Ising three-leg ladder, with J₁, J₂, J₃ and h

Each cell of an infinite three-leg ladder has spins a, b and c, each ±1. A prime marks a spin of the previous cell. The energy is the sum over cells of w = J₁(ab + bc) + J₂(aa′ + cc′) + J₃bb′ − h(a + b + c). Bound the least energy per cell, E₀, over all sequences, for (J₁, J₂, J₃, h) = (5, 8, 7, 6), (6, 4, −5, 2) and (−1, 3, −1, 1).

A sequence is a walk v → v′ on 8 states, the last cell, and w(x) is the cost of appending x. For any function u, u(v′) − u(v) telescopes, so E₀ ≥ min [w + u(v′) − u(v)] over all steps. Any cycle's mean cost is an upper bound, and the best u reaches the minimum mean cycle.

For (5, 8, 7, 6), no step is cheaper than appending +−+ to −+−, so E₀ ≥ −10 − 16 − 7 − 6 = −39. Let fₖ(v) = min [w + fₖ₋₁(v′)], with f₀ = 0, be the least cost of k steps from v.

v | w(+++) | w(++−) | w(+−+) | w(+−−) | w(−++) | w(−+−) | w(−−+) | w(−−−) | f₁ | f₂ | f₃ | f₄
+++ | 15 | 1 | −7 | −1 | 1 | −13 | −1 | 5 | −13 | −52 | −79 | −118
++− | −1 | 17 | −23 | 15 | −15 | 3 | −17 | 21 | −23 | −50 | −89 | −116
+−+ | 1 | −13 | 7 | 13 | −13 | −27 | 13 | 19 | −27 | −66 | −93 | −132
+−− | −15 | 3 | −9 | 29 | −29 | −11 | −3 | 35 | −29 | −52 | −79 | −118
−++ | −1 | −15 | −23 | −17 | 17 | 3 | 15 | 21 | −23 | −50 | −89 | −116
−+− | −17 | 1 | −39 | −1 | 1 | 19 | −1 | 37 | −39 | −66 | −105 | −132
−−+ | −15 | −29 | −9 | −3 | 3 | −11 | 29 | 35 | −29 | −52 | −79 | −118
−−− | −31 | −13 | −25 | 13 | −13 | 5 | 13 | 51 | −31 | −52 | −91 | −118

Cutting the walk into free pieces of k steps gives E₀ ≥ min fₖ/k = −39, −33, −35, −33. Karp's algorithm finds the cycle (+−+ −+−), which gives E₀ ≤ −33, leaving gaps of 7.1%, 0, 2.4%, 0. Gaps are relative to the full range of the energy per cell, from the minimum to the maximum mean cycle, 84. Take u = min [fₖ + 33k] over k = 0 to 4. Then no excess Δ = w + u(v′) − u(v) + 33 is negative:

v | u | Δ(+++) | Δ(++−) | Δ(+−+) | Δ(+−−) | Δ(−++) | Δ(−+−) | Δ(−−+) | Δ(−−−)
+++ | 0 | 48 | 34 | 26 | 32 | 34 | 14 | 32 | 38
++− | 0 | 32 | 50 | 10 | 48 | 18 | 30 | 16 | 54
+−+ | 0 | 34 | 20 | 40 | 46 | 20 | 0 | 46 | 52
+−− | 0 | 18 | 36 | 24 | 62 | 4 | 16 | 30 | 68
−++ | 0 | 32 | 18 | 10 | 16 | 50 | 30 | 48 | 54
−+− | −6 | 22 | 40 | 0 | 38 | 40 | 52 | 38 | 76
−−+ | 0 | 18 | 4 | 24 | 30 | 36 | 16 | 62 | 68
−−− | 0 | 2 | 20 | 8 | 46 | 20 | 32 | 46 | 84

Δ vanishes along −+− → +−+ → −+−, which repeats (+−+ −+−), so E₀ = −2J₁ − 2J₂ − J₃ = −33. No other cycle ties. A cheapest fault, …(+−+ −+−) +−+ ++− +−+ −+− (+−+ −+−)…, pays 20 on +−+ → ++− and 10 on ++− → +−+, or 30 in all. Now vary h ≥ 0 alone. As E₀ is concave, certificates at the crossings and limits (not shown) prove the whole table.

a ground state | E₀ | range
(+−+ −+−) | −33 | 0 ≤ h ≤ 21
(+++ +−+) | 9 − 2h | 21 ≤ h ≤ 24
(+++) | 33 − 3h | h ≥ 24

For (6, 4, −5, 2), no step is cheaper than appending +−+ to −−−, so E₀ ≥ −12 − 8 − 5 − 2 = −27.

v | w(+++) | w(++−) | w(+−+) | w(+−−) | w(−++) | w(−+−) | w(−−+) | w(−−−) | f₁ | f₂ | f₃ | f₄
+++ | 9 | −7 | −1 | 7 | −7 | −23 | 7 | 15 | −23 | −40 | −53 | −70
++− | 1 | 1 | −9 | 15 | −15 | −15 | −1 | 23 | −15 | −32 | −47 | −62
+−+ | 19 | 3 | −11 | −3 | 3 | −13 | −3 | 5 | −13 | −30 | −43 | −60
+−− | 11 | 11 | −19 | 5 | −5 | −5 | −11 | 13 | −19 | −32 | −49 | −62
−++ | 1 | −15 | −9 | −1 | 1 | −15 | 15 | 23 | −15 | −32 | −47 | −62
−+− | −7 | −7 | −17 | 7 | −7 | −7 | 7 | 31 | −17 | −30 | −47 | −60
−−+ | 11 | −5 | −19 | −11 | 11 | −5 | 5 | 13 | −19 | −32 | −49 | −62
−−− | 3 | 3 | −27 | −3 | 3 | 3 | −3 | 21 | −27 | −40 | −57 | −70

So E₀ ≥ min fₖ/k = −27, −20, −19, −35/2. Karp's algorithm finds the cycle (+++ −+−), which gives E₀ ≤ −15, leaving gaps of 33%, 14%, 11%, 6.9%. Gaps are relative to the full range, 36. Take u = min [fₖ + 15k] over k = 0 to 4. Then no excess Δ = w + u(v′) − u(v) + 15 is negative:

v | u | Δ(+++) | Δ(++−) | Δ(+−+) | Δ(+−−) | Δ(−++) | Δ(−+−) | Δ(−−+) | Δ(−−−)
+++ | −10 | 24 | 16 | 24 | 28 | 16 | 0 | 28 | 28
++− | −2 | 8 | 16 | 8 | 28 | 0 | 0 | 12 | 28
+−+ | 0 | 24 | 16 | 4 | 8 | 16 | 0 | 8 | 8
+−− | −4 | 20 | 28 | 0 | 20 | 12 | 12 | 4 | 20
−++ | −2 | 8 | 0 | 8 | 12 | 16 | 0 | 28 | 28
−+− | −2 | 0 | 8 | 0 | 20 | 8 | 8 | 20 | 36
−−+ | −4 | 20 | 12 | 0 | 4 | 28 | 12 | 20 | 20
−−− | −12 | 20 | 28 | 0 | 20 | 28 | 28 | 20 | 36

Δ vanishes along −+− → +++ → −+−, which repeats (+++ −+−), so E₀ = J₃ − 2J₂ − h = −15. Other cycles, such as (++− −++) and (+−+ −+−), have no excess either. In all, 6 steps on 5 states lie on such cycles. The largest eigenvalue of their adjacency matrix is the root 1.4142 of x² − 2, whose logarithm, 0.347, is the residual entropy per cell. Now vary h ≥ 0 alone.

a ground state | E₀ | range
(+−+ −+−) | −15 | 0 ≤ h ≤ 2
(+++ −+−) | −13 − h | 2 ≤ h ≤ 14
(+++) | 15 − 3h | h ≥ 14

For (−1, 3, −1, 1), no step is cheaper than appending +++ to −+−, so E₀ ≥ −2 − 6 − 1 − 3 = −12.

v | w(+++) | w(++−) | w(+−+) | w(+−−) | w(−++) | w(−+−) | w(−−+) | w(−−−) | f₁ | f₂ | f₃ | f₄
+++ | 0 | −2 | 8 | 2 | −2 | −4 | 2 | −4 | −4 | −16 | −20 | −32
++− | −6 | 4 | 2 | 8 | −8 | 2 | −4 | 2 | −8 | −16 | −24 | −32
+−+ | 2 | 0 | 6 | 0 | 0 | −2 | 0 | −6 | −6 | −16 | −20 | −32
+−− | −4 | 6 | 0 | 6 | −6 | 4 | −6 | 0 | −6 | −14 | −22 | −30
−++ | −6 | −8 | 2 | −4 | 4 | 2 | 8 | 2 | −8 | −16 | −24 | −32
−+− | −12 | −2 | −4 | 2 | −2 | 8 | 2 | 8 | −12 | −16 | −28 | −32
−−+ | −4 | −6 | 0 | −6 | 6 | 4 | 6 | 0 | −6 | −14 | −22 | −30
−−− | −10 | 0 | −6 | 0 | 0 | 10 | 0 | 6 | −10 | −14 | −26 | −30

So E₀ ≥ min fₖ/k = −12, −8, −28/3, −8. Karp's algorithm finds the cycle (+++ −+−), which gives E₀ ≤ −8, leaving gaps of 24%, 0, 7.8%, 0. Gaps are relative to the full range, 17. Take u = min [fₖ + 8k] over k = 0 to 4. Then no excess Δ = w + u(v′) − u(v) + 8 is negative:

v | u | Δ(+++) | Δ(++−) | Δ(+−+) | Δ(+−−) | Δ(−++) | Δ(−+−) | Δ(−−+) | Δ(−−−)
+++ | 0 | 8 | 6 | 16 | 10 | 6 | 0 | 10 | 2
++− | 0 | 2 | 12 | 10 | 16 | 0 | 6 | 4 | 8
+−+ | 0 | 10 | 8 | 14 | 8 | 8 | 2 | 8 | 0
+−− | 0 | 4 | 14 | 8 | 14 | 2 | 8 | 2 | 6
−++ | 0 | 2 | 0 | 10 | 4 | 12 | 6 | 16 | 8
−+− | −4 | 0 | 10 | 8 | 14 | 10 | 16 | 14 | 18
−−+ | 0 | 4 | 2 | 8 | 2 | 14 | 8 | 14 | 6
−−− | −2 | 0 | 10 | 4 | 10 | 10 | 16 | 10 | 14

Δ vanishes along −+− → +++ → −+−, which repeats (+++ −+−), so E₀ = J₃ − 2J₂ − h = −8. The only other such cycle, (++− −++), shares no state with it, so there is no residual entropy. Now vary h ≥ 0 alone.

a ground state | E₀ | range
(+++ −+−) | −7 − h | 0 ≤ h ≤ 5
(+++) | 3 − 3h | h ≥ 5